Critical couplings of the well r e^(−r), from Birman–Schwinger traces

In the continuum in three dimensions, H = −∇² − g v(r) (ħ = 1, mass ½), with v(r) = r e^(−r). Bound states with ℓ = 1 appear at couplings g₁ < g₂ < …. Bound the first two from the sums Tₙ = Σⱼ gⱼ⁻ⁿ, then repeat for ℓ = 2 and for ℓ = 3.

Bounds are rounded outwards (lower ones down, upper ones up). Percentages come from the printed numbers.

At zero energy the radial function is r f, with f″ + 4f′/r = −g v f and f(0) = 1. It decays when the Jost function D(g) = f(∞) vanishes. Expanding f = Σ(−g)ⁿfₙ gives f₀ = 1 and fₙ₊₁(r) = ∫₀^r s v(s) [1 − (s/r)³] fₙ(s) ds/3, and these nested integrals were enclosed with piecewise Taylor polynomials in 0.3 s. With D = Σ(−g)ⁿdₙ:

d₁ = ∫ r v dr/3 = 2/3 ≈ 0.6666667
d₂ ≈ 0.1608154, d₃ ≈ 0.02011881, d₄ ≈ 0.001539351, d₅ ≈ 0.00007939375, d₆ ≈ 2.944971×10⁻⁶

Decimals are shown rounded, and later steps use unrounded values. D is the determinant Π(1 − g/gⱼ) of a positive kernel, so T₁ = d₁, T₂ = d₁T₁ − 2d₂, and so on by Newton's identities:

T₂ ≈ 0.4444444 − 0.3216307 ≈ 0.1228137
T₃ ≈ 0.08187580 − 0.10721025 + 0.06035643 ≈ 0.03502198
T₄ ≈ 0.02334799 − 0.01975033 + 0.01341254 − 0.00615741 ≈ 0.01085279
T₅ ≈ 0.003444722, T₆ ≈ 0.001101992

Positivity means Tₙ^(−1/n) < g₁ < Tₙ₋₁/Tₙ. By Bonferroni's inequalities, the first zero of D cut off at order n is a lower bound for odd n and an upper one for even n. A validated node count gives 3.11272 < g₁ < 3.11273, and brackets give each printed bound's relative error, from the middle of that interval.

n | Tₙ^(−1/n) | Tₙ₋₁/Tₙ | zero at order n
1 | 1.50 (52%) | none | 1.50 (52%)
2 | 2.85 (8.4%) | 5.43 (74%) | none
3 | 3.056 (1.8%) | 3.51 (13%) | 2.60 (16%)
4 | 3.098 (0.47%) | 3.23 (3.8%) | none
5 | 3.1086 (0.13%) | 3.151 (1.2%) | 3.088 (0.79%)
6 | 3.1115 (0.039%) | 3.126 (0.43%) | 3.1150 (0.073%)

Four traces also define a 2×2 Ritz problem, (T₁ − gT₂)(T₃ − gT₄) = (T₂ − gT₃)², or g² − 27.59290g + 77.72601 = 0. Its roots G₁ ≈ 3.18438 and G₂ ≈ 24.409 give g₁ ≤ 3.185, 1.6 times closer than T₃/T₄, and g₂ ≤ 24.5. Taking G₂⁻⁴ ≈ 2.82×10⁻⁶ out of T₄ raises that trace's bound from 3.09823 to g₁ ≥ 3.09843, which removes 1.4% of its error. Taking G₁⁻² ≈ 0.098617 out of T₂ gives g₂ ≥ 6.42, which is 25% below the node count's g₂ ≈ 8.5535.

For ℓ = 2, the kernel is [1 − (s/r)⁵]/5:
d₁ = ∫ r v dr/5 = 2/5 = 0.4
d₂ ≈ 0.06576420, d₃ ≈ 0.006084493, d₄ ≈ 0.0003639925
T₂ ≈ 0.1600000 − 0.1315284 ≈ 0.02847160
T₃ ≈ 0.01138864 − 0.02630568 + 0.01825348 ≈ 0.003336440
T₄ ≈ 0.0013345761 − 0.0018724120 + 0.0024337973 − 0.0014559701 ≈ 0.0004399913
Then g² − 58.04887g + 375.4733 = 0, so 6.90 ≤ g₁ ≤ 7.42 and, from T₃, 10.4 ≤ g₂ ≤ 50.7.

For ℓ = 3, the kernel is [1 − (s/r)⁷]/7:
d₁ = ∫ r v dr/7 = 2/7 ≈ 0.2857143
d₂ ≈ 0.03550265, d₃ ≈ 0.002591573, d₄ ≈ 0.0001264543
T₂ ≈ 0.08163265 − 0.07100530 ≈ 0.01062735
T₃ ≈ 0.00303638561 − 0.01014361477 + 0.00777471762 ≈ 0.0006674885
T₄ ≈ 0.000190710990 − 0.000377299093 + 0.000740449298 − 0.000505817213 ≈ 0.00004804398
Then g² − 101.9878g + 1195.744 = 0, so 12.01 ≤ g₁ ≤ 13.6 and, from T₃, 15.6 ≤ g₂ ≤ 88.5.

In these two cases node counts give g₁ ≈ 7.0172 and 12.401, and g₂ ≈ 14.273 and 21.474, so g₂/g₁ goes from 2.75 to 2.03 and 1.73. Bargmann's 1/T₁ now falls short of g₁ by 64% and 72%, and T₂^(−1/2) by 16% and 22%. These intervals don't order the second ℓ = 1 level and the first ℓ = 3 level, which the node count puts at g ≈ 8.5535 and 12.401.